Temple's bound with a proved gap for a 15-site piece of the square lattice in the Hubbard model

The sites, with one orbital each, lie on a square grid:

 1   2   3   4
 5   6   7   8
 9  10      11
12  13  14  15

The 20 nearest-neighbour bonds are 1–2–3–4, 5–6–7–8, 9–10, 12–13–14–15, 1–5, 2–6, 3–7, 4–8, 5–9, 6–10, 8–11, 9–12, 10–13 and 11–15. The Hamiltonian is H = −Σ tᵢⱼhᵢⱼ + U Σ nᵢ↑nᵢ↓, where hᵢⱼ = Σσ (c†ᵢσ cⱼσ + h.c.) hops along a bond. The hopping tᵢⱼ is −0.3 on the diagonals 1–6, 2–5, 2–7, 3–6, 3–8, 4–7, 5–10, 6–9, 7–10, 7–11, 9–13, 10–12, 10–14 and 11–14, and 1 on the other bonds, with U = 3.

With five electrons and total spin 3/2, this finite lattice model has 17,472 multiplets, with energies E₀ ≤ E₁ ≤ …. We bound E₀ from both sides, using only products of the Hamiltonian with vectors.

Bounds are rounded outwards: lower ones (including Temple's ρ) down, and upper ones (the mean energies) up. Differences and percentages come from the printed numbers.

Temple's inequality says that a state with mean energy m and variance σ² gives E₀ ≥ m − σ²/(ρ − m), provided that m < ρ ≤ E₁. It follows from ⟨(H − E₀)(H − ρ)⟩ ≥ 0. A Ritz value for E₁ is an upper bound, so it can't serve as ρ. But the repulsion is positive, so no level Eⱼ falls as U grows, and at U = 0 all are known. The one-electron levels are −2.2639, −1.9361, −1.7275, −1.3000, −1.1849, −1.0746, −0.7854, −0.1945, −0.1146, 0.4117, 0.7000, 1.2886, 2.0948, 2.5361 and 3.5504. Listing their occupations from the lowest up, the free quartets begin:

level | occupations | energy
E₀ | 2111 | −9.4914
E₁ | 21101 | −9.3763
E₂ | 211001 | −9.2660
E₃ | 1211 | −9.1636
E₄ | 12101 | −9.0485
E₅ | 2110001 | −8.9768
E₆ | 1121 | −8.9550

The free E₁ gives ρ = −9.377, but at U = 3 the best trial state has m = −9.032681, which is above it. So start from E₆ ≥ −8.956 and raise U in steps, with the start and the steps planned from the numerical low spectrum up to the final U. Eⱼ ≥ x means that at most j levels lie below x, so finding i of them in a window under x leaves at most j − i below the window, there and at all larger U. Residuals verify each value to 10⁻⁴ (0.7 s in all, without the planning).

U | known | eigenvalues found below that | conclusion
0.05 | E₆ ≥ −8.956 | −8.9631 | E₅ ≥ −8.964
0.35 | E₅ ≥ −8.964 | −8.9720 | E₄ ≥ −8.973
0.75 | E₄ ≥ −8.973 | −8.9769 | E₃ ≥ −8.977
1.3 | E₃ ≥ −8.977 | −8.9817 | E₂ ≥ −8.982
2.1 | E₂ ≥ −8.982 | −8.9927 | E₁ ≥ −8.993

So ρ = −8.993 is valid at U = 3, whereas such a chain from E₄ or E₅ is estimated to end near −9.07 or −9.01. The trial states are Lanczos vectors grown from the free ground quartet, which has Σ⟨nᵢ↑nᵢ↓⟩ = 0.0064 + 2×0.0387 + 2×0.0242 + 2×0.0046 + 0.0539 + 2×0.0168 + 2×0.0163 + 2×0.0013 + 0.0007 = 0.2648, and so m ≈ −9.4914 + 3×0.2648. The tridiagonal matrix begins with −8.70, −1.87, −2.20, −2.25, −2.11 on its diagonal and 1.32, 2.98, 3.10, 3.33 beside it. Lehmann's bound is Temple's for the vector of the same Krylov space that makes it highest. Widths are shares of the 0.336 that m gains in all.

Lanczos steps | m ≥ E₀ | σ² | ρ − m | Temple | width | Lehmann | width
0 | −8.697 | 1.75 | −0.296 | no bound | – | no bound | –
1 | −8.944 | 0.300 | −0.049 | no bound | – | no bound | –
2 | −8.99786 | 0.0898 | 0.00486 | −27.5 | 5507% | −26.2 | 5120%
3 | −9.0154 | 0.0381 | 0.0224 | −10.72 | 507% | −10.22 | 359%
4 | −9.0234 | 0.0189 | 0.0304 | −9.65 | 186% | −9.40 | 112%
6 | −9.0297 | 0.00612 | 0.0367 | −9.20 | 51% | −9.109 | 24%
8 | −9.031 | 0.00269 | 0.038 | −9.102 | 21% | −9.059 | 8.3%
10 | −9.0323 | 0.000994 | 0.0393 | −9.058 | 7.6% | −9.0420 | 2.9%
12 | −9.03256 | 0.000311 | 0.03956 | −9.0405 | 2.4% | −9.0358 | 0.96%
15 | −9.03264 | 0.000077 | 0.03964 | −9.0346 | 0.58% | −9.03336 | 0.21%
20 | −9.032681 | 0.0000092 | 0.039681 | −9.03292 | 0.071% | −9.032764 | 0.025%

Taking E₀ ≈ −9.032681, after six steps the upper bound is off by 0.0030 and Temple's by 0.17. The inequality allows the admixed states to sit at ρ, 0.0397 above E₀, while their typical excitation energy σ²/(m − E₀) is 0.00612/0.0030 ≈ 2.0. The numerical E₁ ≈ −8.908 in place of ρ would narrow Temple's last bracket by a factor of 3.14. Temple's last bound is −9.03292, and Lehmann's best gives −9.032764 ≤ E₀ ≤ −9.032681. This quartet is nondegenerate, with the next at least 0.039681 higher.